Contact forces on a line: energy bounds for AAB, AAAB, AAAAB and AAAAAB with masses 1 : 2

Particles on a continuous line, at zero total momentum, have H = Σpᵢ²/2mᵢ − Σgᵢⱼ δ(xᵢ − xⱼ), with ħ = 1, masses m_A = 1 and m_B = 2, and couplings g_AA = 1 and g_AB = 4. Like particles are bosons. Bound the bottom E of the spectrum of AAB, AAAB, AAAAB and AAAAAB, and test its stability.

Bounds given as decimals are rounded outwards (lower ones down, upper ones up), and decimal values of ε down. Percentages come from the printed numbers.

Pairs. If the kinetic energy is shared out as Σaᵢⱼpᵢⱼ², with pᵢⱼ conjugate to xᵢ − xⱼ, each attractive pair contributes at least −g²/4a. With μ the reduced mass, the naive a = 1/[2μ(N − 1)], for N particles, drops the pairs' overall motion, and Hall and Post's a = (mᵢ + mⱼ)/(2μΣm) does not. Their optimized version also mixes spectators' momenta into each pᵢⱼ (particles are numbered alphabetically). Percentages are gaps to the best upper bound, relative to its size.
For AAB, the attractive pairs AA and AB get a = (1/2, 3/8) and E ≥ −1/2 + 2 × (−32/3) = −131/6 (75%), or a = (1/2, 9/16) and E ≥ −1/2 + 2 × (−64/9) = −265/18 (18%). With p₁₂ = (p₁ − p₂)/2 and p₁₃ = (p₁ − p₃)/2 − (3/11)p₂, the shares can be a = (0.2071, 0.6639), rounded down, and E ≥ −13.26 (6.2%).
For AAAB, the attractive pairs AA and AB get a = (1/3, 1/4) and E ≥ 3 × (−3/4) + 3 × (−16) = −201/4 (132%), or a = (2/5, 9/20) and E ≥ 3 × (−5/8) + 3 × (−80/9) = −685/24 (32%). With p₁₂ = (p₁ − p₂)/2 and p₁₄ = (p₁ − p₄)/2 − (5/18)(p₂ + p₃), the shares can be a = (0.1834, 0.5991), rounded down, and E ≥ −24.12 (11%).
For AAAAB, the attractive pairs AA and AB get a = (1/4, 3/16) and E ≥ 6 × (−1) + 4 × (−64/3) = −274/3 (175%), or a = (1/3, 3/8) and E ≥ 6 × (−3/4) + 4 × (−32/3) = −283/6 (42%). With p₁₂ = (p₁ − p₂)/2 and p₁₅ = (p₁ − p₅)/2 − (5/18)(p₂ + p₃ + p₄), the shares can be a = (0.1733, 0.5400), rounded down, and E ≥ −38.29 (15%).
For AAAAAB, the attractive pairs AA and AB get a = (1/5, 3/20) and E ≥ 10 × (−5/4) + 5 × (−80/3) = −875/6 (208%), or a = (2/7, 9/28) and E ≥ 10 × (−7/8) + 5 × (−112/9) = −2555/36 (50%). With p₁₂ = (p₁ − p₂)/2 and p₁₆ = (p₁ − p₆)/2 − (9/32)(p₂ + p₃ + p₄ + p₅), the shares can be a = (0.15694, 0.49777), rounded down, and E ≥ −56.11 (19%).

Orderings. Cut space into the orderings of the particles, and split each contact's g into shares y and y′ for the two orderings that meet there. In one ordering, give the particles numbers u that step up by y from left to right. Completing the squares |∂ᵢΨ + 2mᵢuᵢΨ|², with Σmu shifted to 0, absorbs those shares and leaves the energy ε = −2[Σmu² − (Σmu)²/Σm], so E ≥ min ε. One choice is y = g/2. Another is Barta's, 2mᵢuᵢ = −∂ᵢ ln ψ for ψ = exp(−Σκᵢⱼ|xᵢ − xⱼ|) with κ = μg, and then ε is ψ's local energy. Mirror images are counted together.
For AAB, κ = 1/2 (AA) and 8/3 (AB).
ordering | ε for y = g/2 | 2mu from ψ | its ε
AAB | −83/8 | −19/6, −13/6, 16/3 | −521/36
ABA | −16 | −19/6, 0, 19/6 | −361/36
Halving is limited by ABA, where u = (0, 2, 4) and E ≥ −2[24 − 8²/4] = −16 (28%). Barta's choice is limited by AAB, and gives E ≥ −521/36 (16%).
For AAAB, κ = 1/2 (AA) and 8/3 (AB).
ordering | ε for y = g/2 | 2mu from ψ | its ε
AAAB | −16 | −11/3, −8/3, −5/3, 8 | −83/3
AABA | −26 | −11/3, −8/3, 8/3, 11/3 | −169/9
Halving is limited by AABA, where u = (0, 1/2, 5/2, 9/2) and E ≥ −2[33 − 10²/5] = −26 (20%). Barta's choice is limited by AAAB, and gives E ≥ −83/3 (27%).
For AAAAB, κ = 1/2 (AA) and 8/3 (AB).
ordering | ε for y = g/2 | 2mu from ψ | its ε
AAAAB | −68/3 | −25/6, −19/6, −13/6, −7/6, 32/3 | −271/6
AAABA | −437/12 | −25/6, −19/6, −13/6, 16/3, 25/6 | −191/6
AABAA | −41 | −25/6, −19/6, 0, 19/6, 25/6 | −493/18
Halving is limited by AABAA, where u = (0, 1/2, 5/2, 9/2, 5) and E ≥ −2[58 − 15²/6] = −41 (23%). Barta's choice is limited by AAAAB, and gives E ≥ −271/6 (36%).
For AAAAAB, κ = 1/2 (AA) and 8/3 (AB).
ordering | ε for y = g/2 | 2mu from ψ | its ε
AAAAAB | −215/7 | −14/3, −11/3, −8/3, −5/3, −2/3, 40/3 | −605/9
AAAABA | −335/7 | −14/3, −11/3, −8/3, −5/3, 8, 14/3 | −445/9
AAABAA | −395/7 | −14/3, −11/3, −8/3, 8/3, 11/3, 14/3 | −365/9
Halving is limited by AAABAA, where u = (0, 1/2, 1, 3, 5, 11/2) and E ≥ −2[149/2 − 18²/7] = −395/7 (19%). Barta's choice is limited by AAAAAB, and gives E ≥ −605/9 (42%).

Best shares. Maximizing min ε, with y + y′ ≥ g at each contact, is a convex problem, whose solution is rounded here. The last column compares its multipliers with the orderings' probabilities in the best one-term trial state, each rounded so that they add up to 1. For AAB:
ordering | y | ε | probability
AAB | 0.5, 2.23 | −12.56 | 0.588 / 0.559
ABA | 1.77, 1.77 | −12.54 | 0.412 / 0.441
So E ≥ −12.56, and with six decimals in y, E ≥ −12.543 (0.42%, 0.04 s).
For AAAB:
ordering | y | ε | probability
AAAB | 0.5, 0.5, 2.45 | −21.89 | 0.377 / 0.342
AABA | 0.5, 2, 1.55 | −21.83 | 0.623 / 0.658
So E ≥ −21.89, and with six decimals in y, E ≥ −21.85 (0.69%, 0.01 s).
For AAAAB:
ordering | y | ε | probability
AAAAB | 0.5, 0.5, 0.5, 2.66 | −33.51 | 0.256 / 0.217
AAABA | 0.5, 0.5, 2.22, 1.34 | −33.48 | 0.469 / 0.484
AABAA | 0.5, 1.78, 1.78, 0.5 | −33.47 | 0.275 / 0.299
So E ≥ −33.51, and with six decimals in y, E ≥ −33.49 (0.81%, 0.02 s).
For AAAAAB:
ordering | y | ε | probability
AAAAAB | 0.5, 0.5, 0.5, 0.5, 2.87 | −47.80 | 0.181 / 0.149
AAAABA | 0.5, 0.5, 0.5, 2.43, 1.13 | −47.58 | 0.358 / 0.358
AAABAA | 0.5, 0.5, 2, 1.57, 0.5 | −47.75 | 0.461 / 0.493
So E ≥ −47.80, and with six decimals in y, E ≥ −47.70 (0.87%, 0.02 s).

Upper bounds. The state exp(−Σ c × gap between neighbours) is continuous if each rate c depends only on the two groups that the gap separates, and an ordering then has weight Π1/c, as does its mirror image.
For AAB, ψ has c = 19/6 (A|AB) and 16/3 (B|AA), and the weighted mean of its ε gives E ≤ −1045/84. Rates (3.3, 5.2) give −12.478, and a sum of six such terms gives −12.491 (0.2 s).
For AAAB, ψ has c = 11/3 (A|AAB), 8 (B|AAA) and 19/3 (AA|AB), and the weighted mean of its ε gives E ≤ −151/7. Rates (3.9, 7.5, 6.4) give −21.67, and a sum of six such terms gives −21.70 (1.2 s).
For AAAAB, ψ has c = 25/6 (A|AAAB), 32/3 (B|AAAA), 22/3 (AA|AAB) and 19/2 (AB|AAA), and the weighted mean of its ε gives E ≤ −1385/42. Rates (4.4, 9.8, 7.6, 9.4) give −33.18, and a sum of six such terms gives −33.22 (1.0 s).
For AAAAAB, ψ has c = 14/3 (A|AAAAB), 40/3 (B|AAAAA), 25/3 (AA|AAAB), 38/3 (AB|AAAA) and 11 (AAA|AAB), and the weighted mean of its ε gives E ≤ −985/21. Rates (5, 12, 8.7, 12, 11) give −47.21, and a sum of six such terms gives −47.29 (2.7 s).

Result. The same method bounds the fragments, whose energies are the break-up thresholds. For AAB, −12.543 ≤ E ≤ −12.491. The thresholds obey E(AB) ≥ −16/3 and E(AA) ≥ −1/4, so AAB is stable by at least 7.1. For AAAB, −21.85 ≤ E ≤ −21.70. The thresholds obey E(AAB) ≥ −12.55, E(AB) + E(AA) ≥ −5.59 and E(AAA) ≥ −1.00, so AAAB is stable by at least 9.1. For AAAAB, −33.49 ≤ E ≤ −33.22. The thresholds obey E(AAAB) ≥ −21.85, E(AAB) + E(AA) ≥ −12.80, E(AAA) + E(AB) ≥ −6.34 and E(AAAA) ≥ −2.50, so AAAAB is stable by at least 11. For AAAAAB, −47.70 ≤ E ≤ −47.29. The thresholds obey E(AAAAB) ≥ −33.49, E(AAAB) + E(AA) ≥ −22.10, E(AAB) + E(AAA) ≥ −13.55 and E(AAAA) + E(AB) ≥ −7.84, and the rest are no lower than the last, so AAAAAB is stable by at least 13.